Quantum bond vibrations in an acyclic C₁₄H₁₆ skeleton

In a Su–Schrieffer–Heeger model without Coulomb terms, 14 π electrons in all, each of spin ½, move on 14 carbon atoms, bonded along 1–2–3–4–5–6–7–8–9–10–11, 3–13–14, 7–12. The one-electron matrix h has −t on each of the 13 bonds, and each t is the coordinate of its own untruncated oscillator, with the potential (t − 1)²/κ and the quantum ω. In units of an unstrained bond's hopping, κ = 1 and ω = 0.05. Enclose the ground energy E, counted from the free oscillators' zero-point energy.

Bounds are rounded outwards (lower ones down, upper ones up), and both terms of a bond's energy are rounded so as to lower it. The tables' gaps come from the printed numbers.

At t = 1, det(x + h) = (x − 1)(x + 1)(x⁴ − 4x² + 1)(x⁸ − 8x⁶ + 19x⁴ − 14x² + 1). The occupied Hückel levels are −2.093, −1.932, −1.514, −1.118, −1.000, −0.518, −0.282, which before rounding give −16.912. A Lewis structure that doubles 1–2, 3–4, 5–6, 7–12, 8–9, 10–11, 13–14, at t = 2, gives E ≤ −7·3 = −21.

At any geometry the electrons' energy is at least −tr|X|, with X = h − μ, and tr|X| ≤ tr(A + XA⁻¹X)/2 for every matrix A > 0. That is quadratic in the t's, so H lies above a set of softened harmonic oscillators. For μ = 0 and a diagonal A, each atom adds −A/2. A bond gains −ct², with c the mean of 1/A on its two atoms, and its ground energy is −c/(1 − κc) + (ω/2)(√(1 − κc) − 1).
A = 2.4, as in McClelland's bound, gives E ≥ −14·1.2 − 13(0.7143 + 0.006) = −26.1639. Better, take A = 1.9 on the four atoms with one bond, 2.4 on the eight atoms with two bonds and 2.9 on the two atoms with three bonds:
three bonds of type 1–2: c = 215/456, 1 − κc = 241/456, energy −0.8922 − 0.0069
one bond of type 1–3: c = 240/551, 1 − κc = 311/551, energy −0.7718 − 0.0063
four bonds of type 2–2: c = 5/12, 1 − κc = 7/12, energy −0.7143 − 0.006
five bonds of type 2–3: c = 265/696, 1 − κc = 431/696, energy −0.6149 − 0.0054
So E ≥ −(4·1.9 + 8·2.4 + 2·2.9)/2 − 3·0.8991 − 1·0.7781 − 4·0.7203 − 5·0.6203 = −25.7581.

From above, relaxing the bonds to t = 1 + κp, with p the bond order, moves the levels to −3.31, −3.06, −2.52, −1.94, −1.92, −1.18, −0.78, at an elastic cost of 6.340. From the unrounded levels, that determinant gives E ≤ −23.052, and mixing in states with one phonon and one electron–hole pair gives E ≤ −23.073 (30 ms). The unrounded levels' HOMO–LUMO gap goes from 0.565 to 1.563. The tables give upper minus lower bound relative to the upper bound's gain over Hückel, here 6.161. The choice A = |X|, with μ at the Fermi level, makes the inequality exact at one geometry. At the relaxed one its diagonal is 1.82, 2.27, 2.38, 2.06, 2.18, 2.06, 2.54, 2.12, 2.15, 2.28, 1.81, 1.64, 2.27, 1.82. The first two rows are worked above, and each later bound is a separate certificate with a full matrix A.
A | E ≥ | gap
a number | −26.1639 | 50%
by number of bonds | −25.7581 | 44%
|X| with every t ≈ 1.64 | no bound: the oscillators are unstable | undefined
|X| at the relaxed geometry | −23.171 | 1.6%
optimized (10 ms) | −23.170 | 1.6%

At the relaxed geometry the comparison potential touches the true one and is convex, so for classical nuclei that geometry is the global minimum (to 10⁻⁶ in energy). The optimized A leaves frequencies of 0.43, 0.48, 0.54, 0.56, 0.56, 0.61, 0.63, 0.69, 0.74, 0.75, 0.77, 0.78, 0.79 times ω. Against the determinant it loses 0.118, 0.57% of that in the potential's minimum and 99.43% in zero-point energy, while the phonon admixture gains 0.021. Uncertified:
bonds | Hückel p | relaxed t | mean t in the lower bound
1–2, 10–11, 13–14 | 0.88 | 1.94 | 1.93
2–3, 3–13 | 0.44 | 1.34 | 1.34
3–4 | 0.68 | 1.81 | 1.80
4–5 | 0.55 | 1.41 | 1.42
5–6 | 0.76 | 1.86 | 1.85
6–7 | 0.45 | 1.34 | 1.35
7–8 | 0.43 | 1.33 | 1.33
7–12 | 0.77 | 1.88 | 1.87
8–9 | 0.80 | 1.89 | 1.88
9–10 | 0.48 | 1.35 | 1.35

one change | range of relaxed t | E ≥, relaxed A | E ≥, optimized A | E ≤ | gap
ω = 0.03 | as above | −23.124 | −23.123 | −23.065 | 0.94%
ω = 0.3 | as above | −23.762 | −23.739 | −23.168 | 9.1%
ω = 0.5 | as above | −24.234 | −24.174 | −23.234 | 15%
ω = 1 | as above | −25.416 | −25.200 | −23.370 | 28%
κ = 0.1 | 1.04 to 1.09 | −17.526 | −17.525 | −17.510 | 2.5%
κ = 0.2 | 1.08 to 1.18 | −18.141 | −18.141 | −18.112 | 2.4%
κ = 0.3 | 1.12 to 1.27 | −18.759 | −18.759 | −18.719 | 2.2%
κ = 1.2 | 1.37 to 2.13 | −24.458 | −24.457 | −24.350 | 1.4%
κ = 1.5 | 1.43 to 2.43 | −26.408 | −26.408 | −26.287 | 1.3%